Free energy of the spin-1 Ising antiferromagnet in a field on the Cairo pentagonal lattice

The infinite Cairo pentagonal lattice has sites A to F in each cell (x,y). The bonds are A–B, A–C, A–E(0,−1), B–C(1,0), B–D, B–F(0,−1), C–E, D–E, D–F, E–F(−1,0) and their translates, where a bare letter means cell 0. Each site has a spin σ = +1, 0 or −1. The Boltzmann weight has a factor (1/2)^(σᵢσⱼ) for each bond and (4/3)^σᵢ for each site. Z sums these weights on a box of N sites with free boundaries. Bound p = lim (ln Z)/N, which is −βf per site.

Bounds are rounded outwards (lower ones down, upper ones up). Gaps and percentages come from the printed numbers.

Give the states +, 0, − independent probabilities (3/5, 4/15, 2/15) on A, C, D and F; (1/12, 1/4, 2/3) on B and E. By Gibbs–Bogoliubov, p is at least any state's entropy plus its mean log weight, here 0.89306 − 0.29037 ln(1/2) + (7/60) ln(4/3), so p ≥ 1.1278.

Order the sites by y, then x, then letter, and write the weight as a product of one factor W per site, which depends on that site and on a few earlier ones, its shield. Summing over the last site turns its W into a number R(shield), and so on backwards, so each site multiplies Z by between min R and max R. Moving a positive factor from some sites in one W to their translates in another leaves p unchanged, and can make R more even. Each site is numbered 0, and its shield 1, 2, … is the first k of its list, but always includes those before the semicolon, with which it interacts.
A: E(0,−1); F(0,−1), B(−1,0), F(−1,0), E(1,−1)
B: A, F(0,−1); F(−1,0), E(1,−1), F(1,−1)
C: A, B(−1,0); F(−1,0), B, E(−1,0)
D: B; F(−1,0), C, F(1,−1), E(1,−1)
E: D, C, F(−1,0); E(−1,0), B
F: D; E, B, F(1,−1), E(1,−1)

With nothing moved, only the sites that interact with site 0 matter.
A: W = (1/2)^(σ₀σ₁) · (4/3)^σ₀, so R(+) = 2/3 + 1 + 3/2 = 19/6, R(0) = 4/3 + 1 + 3/4 = 37/12, R(−) = 8/3 + 1 + 3/8 = 97/24.
B: W = (1/2)^(σ₀σ₁ + σ₀σ₂) · (4/3)^σ₀, so R(++) = 1/3 + 1 + 3 = 13/3, R(+0) = R(0+) = 2/3 + 1 + 3/2 = 19/6, R(+−) = R(00) = R(−+) = 4/3 + 1 + 3/4 = 37/12, R(0−) = R(−0) = 8/3 + 1 + 3/8 = 97/24, R(−−) = 16/3 + 1 + 3/16 = 313/48.
C: W = (1/2)^(σ₀σ₁ + σ₀σ₂) · (4/3)^σ₀, so R(++) = 1/3 + 1 + 3 = 13/3, R(+0) = R(0+) = 2/3 + 1 + 3/2 = 19/6, R(+−) = R(00) = R(−+) = 4/3 + 1 + 3/4 = 37/12, R(0−) = R(−0) = 8/3 + 1 + 3/8 = 97/24, R(−−) = 16/3 + 1 + 3/16 = 313/48.
D: W = (1/2)^(σ₀σ₁) · (4/3)^σ₀, so R(+) = 2/3 + 1 + 3/2 = 19/6, R(0) = 4/3 + 1 + 3/4 = 37/12, R(−) = 8/3 + 1 + 3/8 = 97/24.
E: W = (1/2)^(σ₀σ₁ + σ₀σ₂ + σ₀σ₃) · (4/3)^σ₀. The 27 sums run from R(+0−) = 4/3 + 1 + 3/4 = 37/12 to R(−−−) = 32/3 + 1 + 3/32 = 1129/96.
F: W = (1/2)^(σ₀σ₁) · (4/3)^σ₀, so R(+) = 2/3 + 1 + 3/2 = 19/6, R(0) = 4/3 + 1 + 3/4 = 37/12, R(−) = 8/3 + 1 + 3/8 = 97/24.
Hence 37/12 × 37/12 × 37/12 × 37/12 × 37/12 × 37/12 ≤ e^(6p) ≤ 97/24 × 313/48 × 313/48 × 97/24 × 1129/96 × 97/24, and 1.126 ≤ p ≤ 1.735.

At k = 1, move factors from 1 of D to 0 of B; 1 of E to 0 of D; 1 of F to 0 of D; 1 of C to 0 of A; 2 of C to 0 of B and 3 of E to 0 of F.
A: W = (1/2)^(σ₀σ₁) · (4/3)^σ₀ · (7/8)^σ₀, so R(+) = 7/12 + 1 + 12/7 = 277/84, R(0) = 7/6 + 1 + 6/7 = 127/42, R(−) = 7/3 + 1 + 3/7 = 79/21.
B: W = (1/2)^(σ₀σ₁ + σ₀σ₂) · (4/3)^σ₀ · (6/5)^(−σ₀ + σ₀²) · (7/8)^σ₀, so R(++) = 0.292 + 1 + 4.937 = 6.229, R(+0) = R(0+) = 0.583 + 1 + 2.469 = 4.052, R(+−) = R(00) = R(−+) = 1.167 + 1 + 1.234 = 3.401, R(0−) = R(−0) = 2.333 + 1 + 0.617 = 3.950, R(−−) = 4.6667 + 1 + 0.3086 ≈ 5.975.
C: W = (1/2)^(σ₀σ₁ + σ₀σ₂) · (4/3)^σ₀ · (8/7)^(σ₁ + σ₂), so R(++) = 0.4354 + 1.3061 + 3.9184 ≈ 5.660, R(+0) = R(0+) = 0.762 + 1.143 + 1.714 = 3.619, R(+−) = R(00) = R(−+) = 1.333 + 1 + 0.750 = 3.083, R(0−) = R(−0) = 2.333 + 0.875 + 0.328 = 3.536, R(−−) = 4.083 + 0.766 + 0.144 = 4.993.
D: W = (1/2)^(σ₀σ₁) · (4/3)^σ₀ · (5/6)^(−σ₀² − σ₁ + σ₁²) · (5/3)^(σ₀²), so R(+) = 4/3 + 1 + 3 = 16/3, R(0) = 8/3 + 1 + 3/2 = 31/6, R(−) = 100/27 + 25/36 + 25/48 = 2125/432.
E: W = (1/2)^(σ₀σ₁ + σ₀σ₂ + σ₀σ₃) · (4/3)^(σ₀ + σ₃) · (3/5)^(σ₁²). The 27 sums run from R(+0−) = 3/5 + 9/20 + 27/80 = 111/80 to R(0++) = 4/9 + 4/3 + 4 = 52/9.
F: W = (1/2)^(σ₀σ₁) · (5/6)^(σ₁²), so R(+) = R(−) = 5/12 + 5/6 + 5/3 = 35/12, R(0) = 3.
Hence, rounding outwards, 127/42 × 3.400 × 3.083 × 2125/432 × 111/80 × 35/12 ≤ e^(6p) ≤ 79/21 × 6.229 × 5.660 × 16/3 × 52/9 × 3, and 1.074 ≤ p ≤ 1.570.

Next, arbitrary moved factors are optimized for each side separately, the lower one by a local search. The upper bound is then the Markov entropy decomposition, which replaces the entropy per site by that of a site given its shield. Gaps are relative to Δ = p − 1.0986, the gain over uniformly random states, which is 0.192 at the midpoint of the best bounds.
k | shield states | p ≥ | p ≤ | gap/Δ | time
1 | 54 | 1.180 | 1.456 | 144% | 0.2 s
2 | 72 | 1.212 | 1.392 | 94% | 0.2 s
3 | 162 | 1.259 | 1.331 | 38% | 0.3 s
4 | 486 | 1.276 | 1.306 | 16% | 0.7 s
5 | 1,458 | 1.282 | 1.299 | 8.9% | 3 s

The Bethe approximation, 1.3042, lies 2.7% of Δ above the best upper bound. At k = 4, the upper bound is 1.735 with nothing moved, 1.456 with one-site factors, 1.311 with pairs and 1.306 with triples, as with all factors.

The local distribution that attains the k = 5 upper bound has, uncertified, ⟨σᵢσⱼ⟩ = −0.330 and ⟨σᵢ⟩ = 0.063, against −0.174 and 0.117 in the product state. With the weight (4/3)^(σᵢ) changed to w^(σᵢ), the bounds on p are these.
w | product state ≥ | k = 4 ≥ | k = 4 ≤
11/10 | 1.119 | 1.267 | 1.298
6/5 | 1.121 | 1.270 | 1.301
5/4 | 1.123 | 1.272 | 1.303
4/3 | 1.127 | 1.276 | 1.306
3/2 | 1.143 | 1.285 | 1.315
5/3 | 1.160 | 1.297 | 1.325
5/2 | 1.247 | 1.364 | 1.387